Delsarte–Yudin and Cohn–Woo three-point bounds for 28 particles on the sphere S¹¹ with the Yukawa repulsion exp(−3r)/r

N = 28 classical particles lie on the unit sphere in ℝ¹², and r is the chord between two. The energy E sums exp(−3r)/r over all 378 pairs, and E₀ is its minimum.

Bounds are rounded outwards (lower ones down, upper ones up). The percentages that pairs and triples leave or close come from the printed bounds, and shares of the slack are rounded so that they add up.

Write exp(−3r)/r as f(t), with t = x·y = 1 − r²/2. The zonal polynomials of S¹¹ are P₁ = t, P₂ = (12t² − 1)/11, P₃ = (14t³ − 3t)/11, P₄ = (224t⁴ − 84t² + 3)/143, … By the addition theorem, each structure factor S_k = 1 + (1/14) Σ_pairs P_k(t) is a sum of squares. For h = Σ c_k P_k,
E = 392 c₀ − 14 h(1) + Σ_pairs (f − h) + 14 Σ_(k≥1) c_k S_k,
so E₀ ≥ 392 c₀ − 14 h(1) if h ≤ f and c₁, c₂, … ≥ 0.

Where should h touch f? The uniform moments are ⟨t^j⟩ = 0, 1/12, 0, 1/56, … If S₁ to S_m vanished, a particle's 27 partners would have Σ t^j = 28⟨t^j⟩ − 1 = −1, 4/3, −1, −1/2, … up to j = m. Rule m, the Gauss or Radau quadrature for these sums, puts w partners at each root t of a polynomial. As f's derivatives are nonnegative, its Hermite interpolant there is an h ≤ f. Each has c_k ≥ 0, and proves E₀ ≥ 14 Σ w f. The last column is the rule's own 1 + Σ w P_(m+1)(t), which no real configuration can make negative. All entries are calculated from the unrounded t and w.
m | polynomial | t (w) | f(t) | lower bound | S_(m+1)
1 | 27t + 1 | −1/27 (27) | 0.009230 | 3.489 | −1.4
2 | (t + 1)(78t − 1) | −1 (1.33), 0.013 (25.67) | 0.001239, 0.01051 | 3.800 | −0.42
3 | 45t² + 33t − 1 | −0.762 (2.26), 0.029 (24.74) | 0.001907, 0.01097 | 3.8619 | 2.0
At m = 4, the rule has a root outside (−1, 1). Rule 3 has S₅ = 0.84, S₆ = 0.91, S₇ = 0.97, S₈ = 1.0, S₉ = 1.1, and nothing negative up to k = 16, so by duality those degrees add nothing.

For an explicit h of degree 3, round the nodes to −0.8, −0.8, 0, 0 (doubled where h is tangent). Calculated unrounded and shown to 6 decimals, f's divided differences are
order 0: 0.001777, 0.001777, 0.010161, 0.010161
order 1: 0.003304, 0.010479, 0.026635
order 2: 0.008969, 0.020194
order 3: 0.014032
h = 0.001777 + 0.003304(t + 0.8) + 0.008969(t + 0.8)² + 0.014032(t + 0.8)²t
= 0.010161 + 0.026635t + 0.03142t² + 0.014032t³
= 0.012779 + 0.029642 P₁ + 0.028802 P₂ + 0.011025 P₃.
Here f − h = (t + 0.8)²t² f⁽⁴⁾(ξ)/24 ≥ 0, h(1) = 0.082248 and E₀ ≥ 3.857.

Could real particles follow rule 3? Call its shells A, B. The polynomials ℓ_a = Σ ℓ_ak P_k that are 1 on shell a and 0 on the others are 0.0368 − 1.2632 P₁, 0.9632 + 1.2632 P₁. Sums of their products would be uniform averages, so a pair in shell c, at t, would carry 28 Σ ℓ_ak ℓ_bk P_k(t)/n_k − ℓ_a(1)δ_bc − ℓ_b(1)δ_ac triangles with the other sides a and b, where n_k = 1, 12 counts harmonics. The table uses the unrounded t and ℓ.
ab on c | Gram determinant | count
AA on A | −1.631 | −0.348
AB on A | −0.13 | 1.606
BB on A | 0.416 | 23.137
AA on B | −0.13 | 0.146
AB on B | 0.416 | 2.111
BB on B | 0.998 | 21.632
The count is negative for AA on A. The count is positive, although a negative determinant forbids the triangle, for AB on A and AA on B. About one particle, each of its B partners would see others at azimuthal cosines −0.764 (×2.111), 0.028 (×21.632), so (from the unrounded values) their structure factors on S¹⁰ would start 0, 0, 0.08, 1.95, 0.88, 0.86.

For three distinct particles x, y, z let u = x·y, v = x·z, p = y·z − uv and q = (1 − u²)(1 − v²). The zonal polynomials of the azimuths about x become Q₀ = 1, Q₁ = p, Q₂ = (11p² − q)/10, Q₃ = (13p³ − 3pq)/10, Q₄ = (65p⁴ − 26p²q + q²)/40, Q₅ = (17p⁵ − 10p³q + pq²)/8, … Averaged over triples, M_k[i, j] = 26⟨u^i v^j Q_k⟩ + ⟨u^(i+j) (1 − u²)^k⟩ is positive semidefinite, by the same addition theorem, and the Gram determinant requires q ≥ p². A semidefinite program adds this up to total degree D, and interval arithmetic verifies its bound.
D | moments | nearest shells t (w) with w > 0.06, uncertified | lower bound | seconds
6 | 22 | −1 (0.4), −0.69 (2), 0.03 (24.3), 0.26 (0.3) | 3.8746 | 0.2
8 | 40 | −1 (0.1), −0.83 (1.5), −0.22 (3), 0.04 (22.2), 0.45 (0.1) | 3.9020 | 0.5
10 | 66 | −1 (0.5), −0.77 (1.1), −0.43 (0.5), −0.03 (16.4), 0.12 (8.5) | 3.9085 | 1.4
12 | 101 | …, −0.92 (0.3), −0.68 (1.2), −0.21 (1.2), −0.001 (19.9), 0.17 (4.1) | 3.91248 | 5.5
14 | 146 | …, −0.7 (1.6), −0.3 (0.2), −0.003 (20.9), 0.1 (1.4), 0.21 (2.5) | 3.91316 | 8.7
16 | 203 | −1 (0.4), −0.69 (1.5), −0.11 (1.1), 0.004 (20.9), 0.2 (2.9) | 3.91326 | 21

The best of 1000 numerical descents has, numerically, 2 kinds of site (18 + 10). Its pairs lie at t = −1 (×9), −2/3 (×15), −1/8 (×72), 0 (×180), 1/8 (×72), 1/6 (×30), where f = 0.001239, 0.002290, 0.007406, 0.01016, 0.01429, 0.01611. Its verified energy gives 3.91326 ≤ E₀ ≤ 3.91959. Random positions average 5.912, so the correlation energy (the amount that the upper bound saves) is 1.992. Pairs alone leave 2.9% of the correlation energy. Triples close 22.0% of that at D = 6, 69.5% at D = 8, 80.8% at D = 10, 87.7% at D = 12, 88.9% at D = 14 and 89.0% at D = 16, leaving 0.32%.

At D = 8 the gain over pairs (uncertified) falls to 48% without M₀, 28% without M₁ and 68% without M₂. It stays above 95% without any one of q ≥ p², M₃ and M₄. At D = 16, S₁ to S₅ are 0, 0.0079, 0.061, 2.1, 0.55 in the relaxed optimum (where 0 means under 10⁻⁴) and 0, 0.0065, 0.063, 2.1, 0.38 in the trial. On the trial, the certificate's slack comes from M₂ (36%), M₃ (29%), penalized triangles (26%), M₀ (9%) and smaller terms (under 1%). No pair's slack can exceed the gap, so interval bounds on it show that a ground state has every r ≥ 0.46.